Ground-space overlaps and the gap of a 5-state chain with a matrix-product ground state

On an infinite chain with the states |0⟩, |1⟩, |2⟩, |3⟩, |4⟩, Ω has amplitudes ⋯A(s₁)A(s₂)⋯, where
A(0) = [[0,1,0], [−1,0,0], [0,0,0]]
A(1) = [[1,1,0], [1,−2,0], [0,0,−2]]
A(2) = [[1,1,0], [−2,−1,0], [0,0,0]]
A(3) = [[0,0,2], [0,0,−1], [−1,1,0]]
A(4) = [[0,0,0], [0,0,1], [−1,1,0]]
In H = Σhᵢ, each h projects 2 adjacent sites on the kernel of their density matrix in Ω. Bound the bulk gap Δ.

All bounds are rounded outwards (lower ones down, upper ones up). Percentages come from the printed bounds.

The entries of A(s₁)A(s₂) give the 2-site states that occur in Ω:
(1,1): −|00⟩ + |01⟩ − 2|02⟩ − |10⟩ + 2|11⟩ − |12⟩ − |20⟩ + 2|21⟩ − |22⟩ − 2|33⟩ − 2|34⟩
(1,2): −2|01⟩ − |02⟩ + |10⟩ − |11⟩ + |20⟩ − |21⟩ + 2|33⟩ + 2|34⟩
(1,3): −|03⟩ + |04⟩ + |13⟩ + |14⟩ + |23⟩ + |24⟩ − 4|31⟩
(2,1): −|01⟩ − |02⟩ + 2|10⟩ − |11⟩ + 5|12⟩ + |20⟩ − 3|21⟩ + |33⟩ + |34⟩ − |43⟩ − |44⟩
(2,2): −|00⟩ − |01⟩ − |02⟩ + |10⟩ + 5|11⟩ + 3|12⟩ − 2|20⟩ − |22⟩ − |33⟩ − |34⟩ + |43⟩ + |44⟩
(2,3): −2|03⟩ + 4|13⟩ − 2|14⟩ − 3|23⟩ − |24⟩ + 2|31⟩ − 2|41⟩
(3,1): 2|13⟩ + 2|14⟩ − |30⟩ − 3|32⟩ − |40⟩ − 3|42⟩
(3,2): −2|13⟩ − 2|14⟩ − |30⟩ − 3|31⟩ − 2|32⟩ − |40⟩ − 3|41⟩ − 2|42⟩
(3,3): 4|11⟩ − 3|33⟩ + |34⟩ − 3|43⟩ + |44⟩
They span 9 of 25 dimensions. Products of length 2 span all 3×3 matrices and 3 sites have exactly 9 zero-energy states. So on any longer stretch those differ only by their end indices, and Ω is the infinite chain's only one.

Lower bounds. Let εₘ be the least nonzero level of m consecutive terms with open ends. Terms more than 1 apart commute, so their products are ≥ 0, and ‖h‖ ≤ 1. Squaring the block and adding its translates, as Knabe did, then gives Δ ≥ (mεₘ − 1)/(m − 1), which no length below makes positive. A semidefinite program also looks for a γ for which H² − γH splits into positive m-term pieces and positive distant products, so Δ ≥ γ.
m | largest matrix | εₘ ≥ | unknowns in the program | γ | seconds
2 | 63 | 0.0653 | 72 | fails (≈ −0.52) | 0.09
3 | 313 | 0.0686 | – | not run | 0.1

The transfer map E(X) = ΣA(s)XA(s)ᵀ is [[2,2,2,3,4], [−1,−3,−2,−3,−2], [−1,−2,−3,−3,−2], [6,0,0,5,2], [2,−2,−2,2,4]] on X₁₁,X₁₂,X₂₁,X₂₂,X₃₃ and [[−2,−2,−2,2], [−2,4,0,0], [−2,2,−2,−2], [0,0,−2,4]] on X₁₃,X₂₃,X₃₁,X₃₂. From (x + 4)(x + 1)(x − 4)(x − 10)(x² − 4x − 8)(x³ + 4x² − 11x + 18) = 0 its top eigenvalue is λ = 10, with left eigenvector L = diag(1, 1, 1) and right R = [[163,−95,0], [−95,280,0], [0,0,211]]. The next in modulus is −6.23, so the correlation length is 2.11.

Inner products of n-site ground states are entries of Eⁿ, here block by block:
E²: [[26,−14,−14,17,22], [−19,15,14,−7,−8], [−19,14,15,−7,−8], [46,8,8,47,42], [28,6,6,36,36]]; [[12,−8,4,8], [−4,20,4,−4], [4,8,12,−8], [4,−4,−4,20]]
E³: [[226,78,78,291,282], [−125,−95,−94,−195,−180], [−125,−94,−95,−195,−180], [442,−32,−32,409,414], [332,−46,−46,300,304]]; [[−16,−48,−48,48], [−40,96,8,−32], [−48,48,−16,−48], [8,−32,−40,96]]
They fix δ = ‖G_XY G_YZ − G_XYZ‖, where G projects on the zero-energy states of adjacent stretches X, Y, Z. Following Fannes, Nachtergaele and Werner, cover the chain by blocks XY of m terms, s = |X| = |Z| sites apart. Each is at least εₘ(1 − G), and those projectors add up to an operator with gap at least 1 − 2δ. Averaging over the s placements gives Δ ≥ (s/m)εₘ(1 − 2δ):
2+1+2 sites: δ ≤ 0.803, no bound
2+2+2 sites: δ ≤ 0.438, Δ ≥ (2/3)·0.0686·0.124 ≥ 0.00567
Nachtergaele's martingale method instead sorts an excitation by the leftmost site Z at which it leaves the ground space. If YZ has n sites and m terms, X is infinite and δ√n < 1, then Δ ≥ εₘ(1 − δ√n)²/m:
∞+2+1 sites: δ ≤ 0.424, δ√3 ≤ 0.735, Δ ≥ 0.0653·0.265²/2 ≥ 0.00229
∞+3+1 sites: δ ≤ 0.253, δ√4 ≤ 0.506, Δ ≥ 0.0686·0.494²/3 ≥ 0.00558

One site has density matrix [[443,−168,416,0,0], [−168,2760,202,0,0], [416,202,805,0,0], [0,0,0,1688,422], [0,0,0,422,844]]/6540. A single mode Σₓe^(ikx)(Oₓ − ⟨O⟩)Ω is orthogonal to Ω, so Δ is at most its energy f/S, where f and S are the Fourier sums over all x of ⟨O₀†HOₓ⟩ and of the connected Cₓ = ⟨O₀†Oₓ⟩. Cₓ and S come from unrounded values. The 9 best distinct bounds from the |s⟩⟨t|, with k the best multiple of π/2 or π/3 for each O:
O | ⟨O⟩ | C₀, C₁, C₂ | f | k | S | Δ ≤
|1⟩⟨0| | −14/545 | 0.0671, −0.0210, 0.0135 | 0.0545 − 0.000248 cos k | π | 0.185 | 0.296
|1⟩⟨2| | 0.0309 | 0.122, −0.0317, 0.0174 | 0.0834 − 0.00531 cos k | π | 0.281 | 0.316
|1⟩⟨3| | 0 | 422/1635, 0.0473, 0.0447 | 0.141 + 0.0372 cos k | 0 | 0.530 | 0.337
|1⟩⟨4| | 0 | 211/1635, 0.0473, 0.0189 | 0.06856 + 0.01438 cos k | 0 | 0.2893 | 0.287
|2⟩⟨1| | 0.0309 | 0.421, −0.0317, 0.0174 | 0.4857 + 0.07298 cos k | π | 0.5799 | 0.712
|3⟩⟨1| | 0 | 46/109, 0.0473, 0.0447 | 0.340 + 0.0667 cos k | 0 | 0.694 | 0.587
|3⟩⟨2| | 0 | 161/1308, 0, 4/13625 | 0.08681 − 0.0003644 cos k | 0 | 0.1257 | 0.688
|3⟩⟨3| | 0.258 | 0.191, 0.0108, −0.000156 | 0.16504 + 0.042267 cos k | π | 0.16957 | 0.725
|3⟩⟨4| | 0.0645 | 0.125, −0.0235, 0.00358 | 0.1155 − 0.01597 cos k | π | 0.1994 | 0.660
Optimizing a plane wave of one tensor that replaces the A's on 1, 2, 3 sites (36, 180, 900 parameters, 6 s) gives Δ ≤ 0.0411, 0.0359, 0.0356 at k = π.

So 0.00567 ≤ Δ ≤ 0.0356, a width of 84% of the upper bound. Overlapping blocks reach 16% of the upper bound, and the martingale method 16%.